Rotational levels of ²⁰⁸Pb¹H⁻ up to J = 20

For the ³Σ⁻ state of ²⁰⁸Pb¹H⁻, with electron spin ignored, let ρ = r/(1.888 Å) > 0 be the scaled bond length and z = 1 − 1/ρ. At rotational quantum number J, in cm⁻¹,

H_J = 4.715(−d²/dρ² + J(J + 1)/ρ²) + V, V = 104800z² − 60000z³ − 82000z⁴ − 79000z⁵ + 500000z⁶.

The constant B = 4.715 belongs to the reduced mass 1.003 u. V was fitted to CCSD(T)/def2-TZVPPD energies from 1.55 to 2.62 Å (rms error 3 cm⁻¹ about its unrounded minimum) and made to keep a single well outside that range; the rounded numbers define H_J.

Bound the lowest eigenvalue E(J) for J ≤ 20, and the rotational constant B₀ = 4.715⟨1/ρ²⟩ of the J = 0 state. All claims are about this model, not about experiment.

Bounds, including the coefficients of linear ones, the range of B₀'s percentage change and any figure marked "at least", are rounded outwards (lower ones down, upper ones up). Gaps and percentages come from the printed numbers.

By Sturm's theorem V ≥ 74490z² for all z < 1. The right side is Kratzer's potential, 74490/ρ² − 148980/ρ + 74490. Its 1/ρ² term joins the centrifugal one, leaving a Coulomb problem at any J. With g = 74490/4.715 = 15798.5154 and n = ½ + √(g + (J + ½)²),

E(J) ≥ 74490·(1 − g/n²).

At J = 0, n = 126.193140 and E ≥ 590; at J = 20, n = 127.852917 and E ≥ 2496. The curve 74000z², also under V and with its own g = 15694.5917, gives a lower bound β on the next level when n is raised by 1.

Trial functions ρ^p exp(−bρ) have rational moments. For J = 0 take p = 148.4 and b = 147, so that (296.8 − k)⟨zᵏ⁺¹⟩ = (2.8 − 2k)⟨zᵏ⟩ + k⟨zᵏ⁻¹⟩ and ⟨z⟩ = 0.00943, ⟨z²⟩ = 0.00340618, ⟨z³⟩ = 5.014×10⁻⁵, ⟨z⁴⟩ = 3.423×10⁻⁵, ⟨z⁵⟩ = 7.69×10⁻⁸ and ⟨z⁶⟩ = 5.85×10⁻⁷. The kinetic energy is 4.715·147²/295.8 = 344.444 and ⟨V⟩ = 356.967 − 3.008 − 2.807 − 0.006 + 0.292. The sum ε, rounded up below, is an upper bound, and with the variance σ² Temple's lower bound is ε − σ²/(β − ε).

J | Kratzer's bound | p | b | ε | σ² | β | Temple's bound
0 | 590 | 148.4 | 147 | 695.89 | 916 | 1741 | 695.00
5 | 729 | 148.6 | 147 | 834.89 | 899 | 1878 | 834.02
10 | 1099 | 148.2 | 146 | 1203.71 | 909 | 2238 | 1202.82
15 | 1691 | 148 | 145 | 1797.29 | 916 | 2817 | 1796.38
20 | 2496 | 147.2 | 143 | 2607.48 | 944 | 3603 | 2606.52

At J = 20 the gap between the bounds, relative to the rotational energy 1912, is 5.8% with Kratzer's curve (200 ms) and 0.050% with Temple's (50 ms, given β). Mixing in the powers ρ^(p−2) to ρ^(p+2) gives [2607.23576, 2607.23616], or 2.1×10⁻⁵% (4 ms, given β, p and b), and with ρ^(p−4) to ρ^(p+4) the gap is 5.2×10⁻⁷% (8 ms). Those nine functions give 695.66223 ≤ E(0) ≤ 695.66224, 834.66518 ≤ E(5) ≤ 834.66519, 1203.47811 ≤ E(10) ≤ 1203.47812, 1797.04793 ≤ E(15) ≤ 1797.04795 and 2607.23608 ≤ E(20) ≤ 2607.23609.

H_J is linear in λ = J(J + 1), so E is a minimum of linear functions and concave in λ. It lies above the chord from λ = 0 to 420, and below the line given by the J = 0 trial function, whose ⟨1/ρ²⟩ is 294²/(296.8·295.8). For all 21 values of J at once,

695.66 + 4.55136λ ≤ E(J) ≤ 695.89 + 4.6421λ.

At J = 10 (λ = 110) this reads 1196.3096 ≤ E ≤ 1206.521. The chord loses 7.2 there, against 100 for Kratzer's curve.

B₀ is the slope at λ = 0, so it lies between the slopes of the chords on either side. The operator is just as well defined for the unphysical λ = ±¼. Thirteen functions give E ≥ 694.502270 at λ = −¼, E ≤ 695.662232 at 0 and E ≥ 696.822165 at ¼, so 4.63973 ≤ B₀ ≤ 4.63985. Zero-point motion thus changes the rotational constant of ²⁰⁸Pb¹H⁻ by −1.597% to −1.593%. Dunham's first-order estimate, with ω = 2√(4.715·104800) and a₁ = −60000/104800 − 2, is B + 3B²(1 + a₁)/ω = 4.640402, too high by at least 0.00055.

Concavity also makes the rigid rotor E(0) + B₀λ an upper bound. Its certified excess, beside the usual centrifugal estimate (4.715²/104800)λ², is:

J | excess | estimate
5 | [0.1889, 0.1926] | 0.19092
10 | [2.554, 2.568] | 2.5668
15 | [12.149, 12.179] | 12.2187
20 | [37.112, 37.164] | 37.420

At J = 20 the estimate is too high by at least 0.25.

Gaps and ratios use the printed bounds unless stated. Intermediate decimals and uncertified values are each rounded from full precision.